The lowest energy per electron in the pair-hopping model on a chain with triangles, four-rings and four sites per cell

Spin-½ electrons move on an infinite one-dimensional lattice with sites A, B, C and D in each cell. Each cell's bonds, with the far end's cell offset in brackets, are of five types:
  α: A–B, A–C
  β: A–D
  γ: B–D, C–D
  δ: A–A(1)
  ζ: B–C(1), C–B(1)
Coordination numbers are 5 for A, 4 for B and C, and 3 for D.

  H = Σ_bonds [−t T_ij − W P_ij] + Σ_sites U d_i,

with T_ij = Σ_σ (c†_iσ c_jσ + h.c.), n_i = n_i↑ + n_i↓, d_i = n_i↑ n_i↓ and P_ij = c†_i↑ c†_i↓ c_j↓ c_j↑ + h.c. Here t = 1, W = 1 and U = −2. What is the least x = x_c for which H + xN ≥ 0 at every electron number N? Then −x_c is the infimum of the energy per electron.

Bounds are rounded outwards (lower ones down, upper ones up), and Lanczos's values of Δ up; a tiny safety margin can shift even round values. Percentages come from the printed bounds.

A lower bound on x_c. A pair of energy Δ shows that x_c ≥ −Δ/2. At wave number k the one-electron levels solve ε⁴ + (2 cos k)ε³ − (7 + 2 cos 2k)ε² + (4 − 2 cos k − 2 cos 3k)ε + 6 − 8 cos k + 6 cos 2k = 0. Apply 3 c†_A↑ c†_A↓ + 2 c†_B↑ c†_B↓ + 2 c†_C↑ c†_C↓ + 2 c†_D↑ c†_D↓, summed over the cells R with phase exp(ikR) at k = 0, to the empty lattice. Lanczos's recursion from this state has the diagonal elements −128/21, ≈−1.5352, ≈−0.52005, ≈−0.35762, ≈−0.59923 and squared couplings 7409/441, ≈16.834, ≈18.914, ≈11.973. Numbers marked ≈ are rounded from exact fractions, which the later steps use. Two vectors give Δ ≤ −8.5055, and further ones −9.0962, −9.3010 and −9.3494.
A larger basis has every configuration, up to translation, that H reaches in a few steps from a pair within one site. With 144 of them, the lowest Δ is about −9.370 at k = 0, −9.179 at π/6, −8.666 at π/3, −7.977 at π/2, −7.278 at 2π/3, −6.743 at 5π/6 and −6.888 at π. At k = 0 the proved bounds are:
steps | configurations | x_c is at least
1 | 20 | 4.2772
2 | 48 | 4.5742
3 | 80 | 4.6616
4 | 112 | 4.6809
6 | 176 | 4.6861
9 | 272 | 4.6863
Going on to 368 configurations adds nothing at this precision.
One electron at k = 0 has energy at most −4.1248, so x_c ≥ 4.1248, which is no better.

An upper bound. Spread the terms of one cell of H + xN over equivalent places in a cluster operator h, or in several (I, II, …). The whole is then a positive sum of symmetric copies of these, so if the empty state is lowest in each, it is an exact ground state. The table has the least x for which this was proved, with each type of term's total shared equally and with the shares optimized. In equal sharing, each of several clusters counts once for every symmetric copy that it has per cell. The equivalent sites are B ~ C. Sites are named by position, so B1 is site B of cell 1.
row | sites | bonds | equal weights | optimized | excess over 4.6863 | seconds
(a) | A0 B0 D0; A0 D0 A1; A0 B0 C1 | 1α 1β 1γ; 1β 1δ; 1α 1ζ | 7.591 | 5.497 | 17% | 0.3
(b) | A0 B0 D0; B0 D0 C1; A0 D0 A1 | 1α 1β 1γ; 1γ 1ζ; 1β 1δ | 8.651 | 5.600 | 19% | 0.2
(c) | A0 B0 D0 A1; A0 B0 D0 C1 | 1α 1β 1γ 1δ; 1α 1β 1γ 1ζ | 5.737 | 5.309 | 13% | 0.2
(d) | A0 B0 D0 A1 C1 | 2α 1β 1γ 1δ 1ζ | 5.344 | 5.178 | 10% | 0.1
(e) | A0 B0 C0 D0 A1 B1 | 3α 1β 2γ 1δ 1ζ | 5.524 | 5.103 | 8.9% | 0.4
(f) | A0 B0 C0 D0 A1 B1 C1 | 4α 1β 2γ 1δ 2ζ | 5.196 | 5.048 | 7.7% | 0.9
(g) | A0 B0 A1 B1 C1 D1 A2 | 3α 1β 2γ 2δ 1ζ | 5.851 | 5.001 | 6.7% | 2
(h) | A0 B0 C0 D0 A1 B1 C1 D1 | 4α 2β 4γ 1δ 2ζ | 5.023 | 5.023 | 7.2% | 3

Row (d), with sites numbered from 1 as listed, has bonds α 12 45, β 13, γ 23, δ 14, ζ 25. At x = 5.18, take
  h = −2.148 T_12 + 0.148 T_45 − T_13 − 2 T_23 − T_14 − 2 T_25 − 2.886 P_12 + 0.886 P_45 − P_13 − 2 P_23 − P_14 − 2 P_25 − 2.886 d_1 + 0.886 d_4 − 3.689 d_2 − 0.311 d_5 − 2 d_3 + 4.924 n_1 + 0.256 n_4 + 8.836 n_2 + 1.524 n_5 + 5.18 n_3.
With 1, 2, … electrons the lowest levels are all positive: about 0.002, 0.004, 0.04, 0.75, 3.33, 5.05, 11.18, 14.59, 26.11, 33.44. So x_c ≤ 5.18. The table's 5.178 has a separate certificate, not shown, with less rounded coefficients.

Row (g) is best, and equal weights reach only 5.023. Result: 4.6863 ≤ x_c ≤ 5.001. So no larger complex can lie more than 0.3147 per electron below the best of the trial states. The upper bound comes from row (g), by a separate certificate that is not shown.